Two electrons in an elliptic quantum dot

Two electrons in a trap with frequencies 1 and 2 have the relative Hamiltonian H = p² + ¼[x² + 4y²] + λ/r on ℝ², in oscillator units, with λ = 9. E₁ ≤ E₂ ≤ … are its triplet levels that are odd in x and even in y.

Bounds, including ρ, are rounded outwards (lower ones down, upper ones up). Gaps come from the printed numbers.

At λ = 0, the levels (i + ½) + 2(j + ½), with i odd and j even, begin with 2.5 at (1, 0), 4.5 at (3, 0), 6.5 at (1, 2), 6.5 at (5, 0), 8.5 at (3, 2), 8.5 at (7, 0), 10.5 at (1, 4), 10.5 at (5, 2), 10.5 at (9, 0) and 12.5 at (3, 4). The tangent 9/r ≥ 13.5/2.79 − 4.5r²/2.79³ takes 0.82882 off each squared trap frequency, leaving modes 0.4137 and 1.7808. So E₁ ≥ 6.349 from 4.8387 + 1.5 × 0.4137 + 0.5 × 1.7808 and E₂ ≥ 7.177 from 4.8387 + 3.5 × 0.4137 + 0.5 × 1.7808.

Trial functions are rᵏ cos lθ exp(−0.35r²), with θ the angle from the x axis and |l| ≤ k ≤ D. H sends rᵏ to (l² − k²)rᵏ⁻² + λrᵏ⁻¹ + (1.4k + 1.4)rᵏ + (0.51 − 0.75 cos²θ)rᵏ⁺², and between l = 1, 3 and 5, cos²θ has diagonal 3/4, 1/2, 1/2 and couplings 1/4 and 1/4.

Levels rise with λ, and if Eₙ₊₁ ≥ ρ, a state with mean η < ρ and variance σ² proves Eₙ ≥ η − σ²/(ρ − η). So start from E₁₀ ≥ 12.5, and raise λ while the Ritz value of E₉ (D = 28) stays under that.
λ | Ritz values just below η | η − σ²/(ρ − η) | from here on
4.25 | 10.06, 10.40, 11.89, 12.16 | 12.3880 − (2.1×10⁻⁸)/(12.5 − 12.3880) | E₉ ≥ 12.387
4.75 | 8.80, 10.24, 10.61, 12.05 | 12.3484 − (1.9×10⁻⁸)/(12.387 − 12.3484) | E₈ ≥ 12.348
5.5 | 8.80, 9.12, 10.50, 10.91 | 12.2845 − (1.7×10⁻⁹)/(12.348 − 12.2845) | E₇ ≥ 12.284
8.75 | 8.48, 10.05, 10.41, 11.63 | 12.1633 − (6.6×10⁻⁹)/(12.284 − 12.1633) | E₆ ≥ 12.163
9 | 6.89, 8.57, 10.14, 10.50 | 11.7138 − (4.4×10⁻¹⁰)/(12.163 − 11.7138) | E₅ ≥ 11.713
9 | 6.89, 8.57, 10.14 | 10.5041 − (1.1×10⁻¹⁰)/(11.713 − 10.5041) | E₄ ≥ 10.504

At λ = 9, take ρ = 10.504. On the lowest three Ritz vectors, each negative eigenvalue μ of H − ρ against (H − ρ)² gives one of Lehmann's lower bounds ρ + 1/μ, from E₃ down. E₁'s gap is relative to its Coulomb shift 4.39.
D | functions | E₃ | E₂ | E₁ | σ² for E₁ | gap | time
4 | 6 | [7.27, 11.08] | [5.29, 9.51] | ≤ 7.040 | 0.71 | – | 8 ms
6 | 12 | [8.31, 10.42] | [6.85, 8.78] | [−2.28, 6.91] | 0.14 | 209% | 10 ms
8 | 20 | [8.80, 10.22] | [8.14, 8.61] | [6.8830, 6.8895] | 0.018 | 0.15% | 20 ms
12 | 42 | [10.076, 10.141] | [8.5728, 8.5753] | [6.887599, 6.887638] | 0.00014 | 0.00089% | 30 ms
16 | 72 | [10.13779, 10.13853] | [8.574888, 8.574906] | [6.88762885, 6.88762903] | 6.0×10⁻⁷ | 4.1×10⁻⁶% | 40 ms
24 | 156 | [10.138508674, 10.138508701] | [8.574903639, 8.574903640] | [6.887628997, 6.887628998] | 5.0×10⁻¹² | 2.3×10⁻⁸% | 0.11 s
For E₁ alone, ρ = 7.177 would have served too. E₁'s trial state has weights 0.7835, 0.1906, 0.0237, 0.0021, 0.0001 in l = 1, 3, 5, 7, 9, and under 0.0001 in each other l.